A moment bootstrap for the t–J model on the fluorite net at n = 2/3

Spin-½ electrons move on an infinite three-dimensional lattice with sites A, B and C in each cell, and the operators c are projected so that no site is doubly occupied. Each cell's bonds, with the far end's cell offset in brackets, are A–B, A–C, A–C(1,0,0), B–A(1,0,0), A–C(0,1,0), B–A(0,1,0), A–C(0,0,1), B–A(0,0,1). Coordination numbers are 8 for A, and 4 for B and C.

  H = Σ_bonds [−t T_ij + J(S_i·S_j − (1/4) n_i n_j)],

with T_ij = Σ_σ (c†_iσ c_jσ + h.c.), n_i = n_i↑ + n_i↓ and S_i the spin at i. Here t = 1 and J = 0.2. There are n = 2/3 electrons per site, or 2 per cell, and e is the ground-state energy per site. Which families of operators raise the lower bound on e most?

Bounds on e are rounded outwards (lower ones down, upper ones up). Gaps and percentages come from the rounded bounds.

For any operators O_a, the matrix ⟨O_a† O_b⟩ is positive semidefinite. The expectation values (moments) of a ground state averaged over the symmetries of H obey this. So the least energy of all symmetric moments that do, and that have the given density, is a lower bound, which a sum of squares certifies. Sites are named by position, so B100 is site B of cell (1,0,0). The equations of motion
  [c↑(A111), H] = −[c↑(B011) + c↑(B101) + c↑(B110) + c↑(B111) + c↑(C111) + c↑(C112) + c↑(C121) + c↑(C211)] − 0.05 [n(B011) + n(B101) + n(B110) + n(B111) + n(C111) + n(C112) + n(C121) + n(C211)] c↑(A111) + 0.1([S(B011) + S(B101) + S(B110) + S(B111) + S(C111) + S(C112) + S(C121) + S(C211)]·σ c(A111))↑ + 0.5 n(A111) [c↑(B011) + c↑(B101) + c↑(B110) + c↑(B111) + c↑(C111) + c↑(C112) + c↑(C121) + c↑(C211)] − (S(A111)·σ [c(B011) + c(B101) + c(B110) + c(B111) + c(C111) + c(C112) + c(C121) + c(C211)])↑,
  [c↑(B000), H] = −[c↑(A000) + c↑(A001) + c↑(A010) + c↑(A100)] − 0.05 [n(A000) + n(A001) + n(A010) + n(A100)] c↑(B000) + 0.1([S(A000) + S(A001) + S(A010) + S(A100)]·σ c(B000))↑ + 0.5 n(B000) [c↑(A000) + c↑(A001) + c↑(A010) + c↑(A100)] − (S(B000)·σ [c(A000) + c(A001) + c(A010) + c(A100)])↑
suggest which O to try, with σ the Pauli matrices.

Positive density matrices on single bonds, kept throughout, give e ≥ −2.0237. At that optimum the amplitudes g = ⟨c†_i↑ c_j↑⟩ around site A have Σg² = 8 × 0.1763² ≈ 0.249, above Pauli's limit ⟨n↑⟩(1 − ⟨n↑⟩) = 0.268 × 0.732 ≈ 0.196. Operators are taken from windows: those of radius 0 to 2, counted in bonds, around the sites A000 B000 A001 C001 hold 4, 20 and 52 sites. Taking as O every c_i and c†_i in the largest window gives −1.4040. That optimum has Σg² = 8 × 0.1094² ≈ 0.096. The site is empty, spin up or spin down with probabilities 0.343, 0.3285 and 0.3285, and Cauchy–Schwarz limits Σg² to 0.343 × 0.3285 ≈ 0.113. With windows of radius 0, 1 and 2 this bound is −1.9658, −1.4469 and −1.4040.

Upper bounds come from trial states. Uncorrelated sites, filled at random, have energy −8/135. A Fermi sea with one fixed spin direction on each site (a net spin of 0.33 per site) gives e ≤ −0.8472. Separate rods holding 2/3 of the bonds, in matrix-product states of bond dimension 50, give e ≤ −0.7904. A gap is the distance from a lower bound to −0.8472, relative to the energy −8/135 + 0.8472 ≈ 0.7879 gained over the uncorrelated sites.

Each round now tries every remaining family and keeps the best. One-site operators fill the window of radius 2, and the others that of radius 1, which has 28 bonds. Here a pair i, j is a bond; l is two bonds from i; ñ_i = n_i − 2/3. Adjoints and all spin components are included. The 5-site ρ is the density matrix of the sites A000 B000 A001 C001 A010. Trials above a size limit were skipped. Each entry is the rise of the rounded lower bound, in percent of the distance 0.5568 from −1.4040 to the upper bound, and 0 stands for anything under 0.05.
family | new moments at first | round 1 | round 2
{n_i, S_i, c†_i c_j} | 231 | 4.5 | 0.1
c_i c_j | 48 | 0 | 0
ñ_i c_j | 153 | 22.0 | 0.2
S_i c_j | 222 | 61.0 | kept
S_i S_j | 67 | 10.7 | 0
ñ_i ñ_j | 28 | 0 | 0
c†_i c_l | 518 | 0 | 0
ñ_i c_l | 645 | 0 | 0
S_i c_l | 1084 | 0 | not tried
5-site ρ | 278 | 18.7 | 0
Most of what ñ_i c_j offered in round 1 is also supplied by S_i c_j. Most of what 5-site ρ offered in round 1 is also supplied by S_i c_j.

In the ladder each row adds to those above it. The last columns are some uncertified means at one optimum. Sums and limits use their unrounded values.
added | moments | largest matrix | seconds for this solve alone | lower bound | gap | T_ij | S_i·S_j | n_i n_j | Σg² | its Cauchy–Schwarz limit
bonds only | 5 | 2 | <0.1 | −2.0237 | 149% | 0.705 | −0.201 | 0.268 | 0.249 | 0.124
c_i | 38 | 52 | <0.1 | −1.4040 | 71% | 0.437 | −0.334 | 0.445 | 0.096 | 0.113
S_i c_j | 260 | 108 | 1 | −1.0646 | 28% | 0.370 | −0.040 | 0.422 | 0.069 | 0.123
ñ_i c_j | 521 | 164 | 3 | −1.0635 | 27% | 0.371 | −0.045 | 0.377 | 0.069 | 0.123
A spin with eight neighbours has Σ_j S_i·S_j ≥ −2.5. In the row 'c_i', site A holds a spin with probability 0.657, which allows −1.643, yet the sum is −2.672. The later rows respect this to 0.01 at that site.

From the bound −1.0635 after round 2, leaving out c_i costs 0.9602; S_i c_j costs 0.2178; ñ_i c_j costs 0.0011.

The gap 0.2163 of the best bound splits among the terms of H by the difference of their uncertified means:
term | coefficient per site | mean in the bound | in the best trial state | part of the gap
T_ij | −8/3 | 0.3710 | 0.3177 | 0.142
S_i·S_j | 8/15 | −0.0446 | 0.0874 | 0.070
n_i n_j | −2/15 | 0.3771 | 0.3498 | 0.004

Result: −1.0635 ≤ e ≤ −0.8472, a gap of 27%.